Bounds on the charge dispersion of a superconducting island with Josephson energy −12 cos φ + 0.4 cos 3φ

A superconducting island has H = 4(n − g)² + V in units of its charging energy e²/2C, with V = −12 cos φ + 0.4 cos 3φ. The phase φ has period 2π, and n = −i d/dφ counts Cooper pairs, with no cut-off. The offset charge is g. V has a local minimum of −11.6 at φ = 0; a local maximum of 11.6 at φ = π. Bound the charge dispersion, Δ, which is the ground energy at g = ½ minus that at g = 0.

Bounds, including derived ones, are rounded outwards (lower ones down, upper ones up). Percentages and the relative width of Δ's interval come from the printed numbers.

Gauging g away makes ψ periodic at g = 0 and antiperiodic at g = ½. Let E₀ be the lowest periodic level, and E₊ and E₋ the lowest even and odd antiperiodic ones, so that Δ = min(E₊, E₋) − E₀. In z = cos φ, V = 1.6z³ − 13.2z. Each of these states has the sign of a known function G, so μₜ = ∫zᵗ Gψ dφ are moments of a positive measure (Handy and Bessis). Write (H − E)Gh = GR, with primes for d/dz. Then ∫GRψ = 0 for h = zᵗ is their recursion, and their Hankel minors are nonnegative.
For E₀, with G = 1 and μ₀ = 1:
  R = (4z² − 4)h″ + 4zh′ + (1.6z³ − 13.2z − E)h
  1.6μₜ₊₃ − 13.2μₜ₊₁ + [4t² − E]μₜ − 4t(t − 1)μₜ₋₂ = 0
  μ₃ = 0.625E + 8.25μ₁
  μ₄ = −2.5μ₁ + 0.625Eμ₁ + 8.25μ₂
  μ₅ = (160 + 165E + 2178μ₁ − 320μ₂ + 20Eμ₂)/32
  μ₂μ₄ − μ₃² = (−25E² − 660Eμ₁ − 4356μ₁² − 160μ₁μ₂ + 40Eμ₁μ₂ + 528μ₂²)/64 ≥ 0
For E₊, with G = cos(φ/2) and μ₀ = 1:
  R = (4z² − 4)h″ + (8z − 4)h′ + (1.6z³ − 13.2z + 1 − E)h
  1.6μₜ₊₃ − 13.2μₜ₊₁ + [(2t + 1)² − E]μₜ − 4tμₜ₋₁ − 4t(t − 1)μₜ₋₂ = 0
  μ₃ = −0.625 + 0.625E + 8.25μ₁
  μ₄ = 2.5 − 5.625μ₁ + 0.625Eμ₁ + 8.25μ₂
  μ₅ = (−5 + 165E + 2338μ₁ − 500μ₂ + 20Eμ₂)/32
  μ₂μ₄ − μ₃² = (−25 + 50E − 25E² + 660μ₁ − 660Eμ₁ + 160μ₂ − 4356μ₁² − 360μ₁μ₂ + 40Eμ₁μ₂ + 528μ₂²)/64 ≥ 0
For E₋, with G = sin(φ/2) and μ₀ = 1:
  R = (4z² − 4)h″ + (8z + 4)h′ + (1.6z³ − 13.2z + 1 − E)h
  1.6μₜ₊₃ − 13.2μₜ₊₁ + [(2t + 1)² − E]μₜ + 4tμₜ₋₁ − 4t(t − 1)μₜ₋₂ = 0
  μ₃ = −0.625 + 0.625E + 8.25μ₁
  μ₄ = −2.5 − 5.625μ₁ + 0.625Eμ₁ + 8.25μ₂
  μ₅ = (−5 + 165E + 2018μ₁ − 500μ₂ + 20Eμ₂)/32
  μ₂μ₄ − μ₃² = (−25 + 50E − 25E² + 660μ₁ − 660Eμ₁ − 160μ₂ − 4356μ₁² − 360μ₁μ₂ + 40Eμ₁μ₂ + 528μ₂²)/64 ≥ 0

An h with R > 0 contradicts this, and so excludes E. For G = 1 and E = −7.32,
  h = −z⁷ − 300z⁶ − 1000z⁵ + 15000z³ + 63700z² + 113200z + 69800
  h′ = −7z⁶ − 1800z⁵ − 5000z⁴ + 45000z² + 127400z + 113200
  h″ = −42z⁵ − 9000z⁴ − 20000z³ + 90000z + 127400
  R = −1.6z¹⁰ − 480z⁹ − 1586.8z⁸ + 3756.68z⁷ − 8196z⁶ − 5232z⁵ + 19120z⁴ + 640z³ − 8756z² + 64z + 1336
R is positive for −1 < z < 1, with minimum 120 at z ≈ 0.582. As h > 0 too, the local energy E + R/h exceeds E, and E₀ > −7.32 (Barta).
For G = 1 and E = −7.313,
  h = z⁷ + 300z⁶ + 1000z⁵ + 100z⁴ − 16000z³ − 68000z² − 120800z − 74300
  h′ = 7z⁶ + 1800z⁵ + 5000z⁴ + 400z³ − 48000z² − 136000z − 120800
  h″ = 42z⁵ + 9000z⁴ + 20000z³ + 1200z² − 96000z − 136000
  R = 1.6z¹⁰ + 480z⁹ + 1586.8z⁸ − 3596.687z⁷ + 6593.9z⁶ − 2975z⁵ − 10948.7z⁴ + 5712z³ + 4476z² − 1850.4z + 644.1
R is positive for −1 < z < 1. Here h < 0, so the local energy E + R/h is below E, and E₀ < −7.313.
For G = cos(φ/2) and E = −7.314,
  h = −z⁵ − 2z⁴ + 8.8z³ + 61z² + 147.4z + 129.8
  h′ = −5z⁴ − 8z³ + 26.4z² + 122z + 147.4
  h″ = −20z³ − 24z² + 52.8z + 122
  R = −1.6z⁸ − 3.2z⁷ + 27.28z⁶ − 4.314z⁵ − 36.948z⁴ + 10.0432z³ + 15.874z² − 7.8764z + 1.5572
R is positive for −1 < z < 1, with minimum 0.11 at z ≈ 0.872. Also h > 0, so E₊ > −7.314.
For G = cos(φ/2) and E = −7.308,
  h = z⁵ + 2z⁴ − 9z³ − 62z² − 150.6z − 132.1
  h′ = 5z⁴ + 8z³ − 27z² − 124z − 150.6
  h″ = 20z³ + 24z² − 54z − 124
  R = 1.6z⁸ + 3.2z⁷ − 27.6z⁶ + 2.708z⁵ + 34.456z⁴ − 11.732z³ − 3.176z² − 0.2648z + 0.9132
R is positive for −1 < z < 1. Here h < 0, so the local energy E + R/h is below E, and E₊ < −7.308.
Together these prove only E₊ − E₀ < 0.012. The table has the best bounds found as more moments are used, each with an exactly checked h. Diagonalization guides the search for E.

moments up to | E₀ | E₊ | E₋ | Δ | seconds
z⁴ | [−9.8, 0.1] | [−9.1, −5.3] | [−5.3, 7.5] | ≤ 4.5 | 0.08
z⁶ | [−7.37, −7.26] | [−7.355, −7.25] | [1.032, 1.17] | ≤ 0.12 | 0.09
z⁸ | [−7.3196, −7.3129] | [−7.3118, −7.3103] | [1.069, 1.084] | [0.0011, 0.0093] | 0.1
z¹⁰ | [−7.316353, −7.316265] | [−7.311235, −7.311201] | [1.07548, 1.07564] | [0.005030, 0.005152] | 0.1
z¹² | [−7.31630886, −7.31630859] | [−7.31121642, −7.31121634] | [1.07556864, 1.07556922] | [0.00509217, 0.00509252] | 0.2

The last interval for Δ has a width of 6.9×10⁻⁵ times its midpoint. At g = ½ the ground state is even about φ = 0 in this gauge, and the first excitation energy lies in [8.38678498, 8.38678564].

The same method gives Δ as the capacitance is scaled, with V and the unit of energy kept. The semiclassical estimate is 2ω exp(−S)/√(eπ), where ω is a well's harmonic quantum and S the action under the barrier at ω/2 above the minimum.

factor | Δ | ω | S | estimate | against the nearer bound
0.5 | [0.099008, 0.099060] | 11.59 | 4.566 | 0.0825 | 17% below
1 | [0.00509217, 0.00509252] | 8.198 | 7.201 | 0.00418 | 18% below
2 | [0.00008070050, 0.00008070074] | 5.797 | 10.987 | 6.71×10⁻⁵ | 17% below
3 | [0.00000346164, 0.00000346263] | 4.733 | 13.920 | 2.92×10⁻⁶ | 16% below